Order of two Bloch levels at Γ in a simple cubic lattice with space group P4̄3m

A particle in the infinite continuum has H = −∇² + V, with

V = 0.4 C₁ + C₂
C₁ = cos x + cos y + cos z
C₂ = sin x sin y sin z

Lengths are in units of a/2π and energies of (2πħ/a)²/2m, for a cube of side a. Reciprocal vectors G = (h, j, l) have integer entries, and |G|² = h² + j² + l².

At Bloch vector k = (0, 0, 0), sector A is even under (x, y, z) → (−y, −x, z), and odd under (y, x, z). Sector B is odd under (−y, −x, z) and (−y, x, −z). Bound their lowest levels, E_A and E_B, and Δ = E_B − E_A.

Bounds are rounded outwards (lower ones down, upper ones up). Percentages, and bounds on Δ for this V, come from the printed numbers.

Term by term V ≥ −(0.4×3 + 1×1) = −2.2, and subdividing the cell proves V ≥ v = −1.26.

Sector A has symmetrized waves of kinetic energy 1, 2, 2, …, of which 15 are needed.

function | kinetic energy t | mean square
f₁ = sin x − sin y | 1 | 1
f₂ = sin x sin z − sin y sin z | 2 | 1/2
f₃ = sin x cos z − sin y cos z | 2 | 1/2
f₄ = sin(x − y) | 2 | 1/2
f₅ = sin(x − y) sin z | 3 | 1/4
f₆ = sin 2x − sin 2y | 4 | 1
f₇ = sin(2x + y) − sin(x + 2y) | 5 | 1
f₈ = sin 2x sin z − sin 2y sin z | 5 | 1/2
f₉ = sin(2x − y) + sin(x − 2y) | 5 | 1
f₁₀ = sin x sin 2z − sin y sin 2z | 5 | 1/2
f₁₁ = sin x cos 2z − sin y cos 2z | 5 | 1/2
f₁₂ = sin(2x + y) sin z − sin(x + 2y) sin z | 6 | 1/2
f₁₃ = sin(2x − y) sin z + sin(x − 2y) sin z | 6 | 1/2
f₁₄ = sin(2x + y) cos 2z − sin(x + 2y) cos 2z | 9 | 1/2
f₁₅ = sin(2x − y) cos 2z + sin(x − 2y) cos 2z | 9 | 1/2

C₁f₁ = f₃ + f₄ + (1/2) f₆
C₂f₁ = −(1/2) f₂ − (1/4) f₁₂ + (1/4) f₁₃
Vf₁ = −0.5 f₂ + 0.4 f₃ + 0.4 f₄ + 0.2 f₆ − 0.25 f₁₂ + 0.25 f₁₃
C₁f₂ = f₅ + (1/2) f₈ + (1/2) f₁₀
C₂f₂ = −(1/4) f₁ − (1/8) f₇ + (1/8) f₉ + (1/4) f₁₁ + (1/8) f₁₄ − (1/8) f₁₅
Vf₂ = −0.25 f₁ + 0.4 f₅ − 0.125 f₇ + 0.2 f₈ + 0.125 f₉ + 0.2 f₁₀ + 0.25 f₁₁ + 0.125 f₁₄ − 0.125 f₁₅

So f₁ has energy θ = 1, and squared couplings (after normalization) w₂ = 0.5²/2 = 0.125, w₃ = 0.4²/2 = 0.08, w₄ = 0.4²/2 = 0.08, w₆ = 0.2² = 0.04, w₁₂ = 0.25²/2 = 0.03125 and w₁₃ = 0.25²/2 = 0.03125. Orthogonal to f₁ and f₂, H ≥ t + v ≥ 2 − 1.26 = 0.74. So E = 0.405 is a lower bound if the Schur complement of H − E on f₁ and f₂ is nonnegative. Each other function lowers that by at most the product of its couplings over t + v − E, which leaves [[a, b], [b, c]], with
a = 0.595 − 0.16/0.335 − 0.04/2.335 − 0.0625/4.335 ≥ 0.0858
c = 0.7975 − 0.04/1.335 − 0.1025/3.335 − 0.015625/7.335 ≥ 0.7346
b = −0.25
As a > 0 and ac ≥ b², E_A ≥ 0.405. From above, f₁ + u f₂ has energy (1 − 0.5 u + u²)/(1 + 0.5 u²), and u = 0.45 gives E_A ≤ 0.888.

Sector B starts at t = 1, 2, 4, …, of which seven are needed.

function | t | mean square
g₁ = cos x − cos y | 1 | 1
g₂ = cos x cos z − cos y cos z | 2 | 1/2
g₃ = cos 2x − cos 2y | 4 | 1
g₄ = cos 2x cos z − cos 2y cos z | 5 | 1/2
g₅ = cos x cos 2z − cos y cos 2z | 5 | 1/2
g₆ = sin 2x sin y sin z − sin x sin 2y sin z | 6 | 1/4
g₇ = sin 2x sin y sin 2z − sin x sin 2y sin 2z | 9 | 1/4

C₁g₁ = g₂ + (1/2) g₃
C₂g₁ = (1/2) g₆
Vg₁ = 0.4 g₂ + 0.2 g₃ + 0.5 g₆
C₁g₂ = (1/2) g₁ + (1/2) g₄ + (1/2) g₅
C₂g₂ = (1/4) g₇
Vg₂ = 0.2 g₁ + 0.2 g₄ + 0.2 g₅ + 0.25 g₇

Here θ = 1, and w₂ = 0.4²/2 = 0.08, w₃ = 0.2² = 0.04 and w₆ = 0.5²/4 = 0.0625. Keeping g₁ and g₂, with E = 0.887 below 4 − 1.26:
a = 0.113 − 0.04/1.853 − 0.0625/3.853 ≥ 0.0751
c = 0.5565 − 0.04/2.853 − 0.015625/6.853 ≥ 0.5401
b = 0.2
As a > 0 and ac ≥ b², E_B ≥ 0.887. From above, g₁ + u g₂ has energy (1 + 0.4 u + u²)/(1 + 0.5 u²), and u = −0.37 gives E_B ≤ 0.926.

So far −0.001 ≤ Δ ≤ 0.521, which leaves the order open. Now let P project on a sector's n functions of least kinetic energy, listed above or not. Ritz's upper bound ignores the rest. Schur's lower bound keeps the couplings to them, but lowers V to −1.26 among them. Aronszajn's lowers W = V + 1.26 ≥ 0 to WP(PWP)⁻¹PW, and also bounds the second level, which Temple's inequality needs.

sector | n | Ritz (upper) | Schur | Aronszajn | Temple | (upper − best lower)/splitting | time
A | 1 | 1.00 | 0.30 | 0.44 | no bound | 330% | 4 ms
A | 4 | 0.769 | 0.708 | 0.715 | 0.592 | 32% | 3 ms
A | 13 | 0.741 | 0.727 | 0.727 | 0.689 | 8.3% | 4 ms
A | 29 | 0.73022 | 0.73009 | 0.73010 | 0.72918 | 0.071% | 4 ms
A | 74 | 0.73011144 | 0.73011099 | 0.73011100 | 0.73010455 | 0.00026% | 13 ms
B | 1 | 1.00 | 0.54 | 0.59 | −0.11 | 242% | 3 ms
B | 3 | 0.914 | 0.895 | 0.895 | 0.852 | 11% | 3 ms
B | 8 | 0.90024 | 0.89970 | 0.89971 | 0.89685 | 0.31% | 3 ms
B | 20 | 0.8997875 | 0.8997816 | 0.8997817 | 0.8997201 | 0.0034% | 4 ms
B | 46 | 0.89978224 | 0.89978218 | 0.89978218 | 0.89978128 | 3.5×10⁻⁵% | 7 ms

Hence 0.16967074 ≤ Δ ≤ 0.16967124, and A is lower. Among all the levels at this k (uncertified), E_A is shared by bands 2 to 4 and E_B is shared by bands 6 and 7.

First-order perturbation theory gives Δ = 0, missing the splitting. Second order gives 1 − 0.285/1 − 0.04/3 − 0.0625/5 ≈ 0.6892 for A, which is provably too low, by about 24% of |Δ|. For B it gives 1 − 0.08/1 − 0.04/3 − 0.0625/5 ≈ 0.8942, which is provably too low, by about 3.3% of |Δ|.

With λV in place of V, the two unrounded second-order sums predict Δ ≈ 0.205 λ².

λ | predicted | certified Δ
−1 | 0.205 | [0.169, 0.170]
0.25 | 0.0128 | [0.0126, 0.0127]
0.5 | 0.0513 | [0.0484, 0.0485]
1 | 0.205 | [0.169, 0.170]
2 | 0.820 | [0.502, 0.503]
4 | 3.28 | [1.23, 1.24]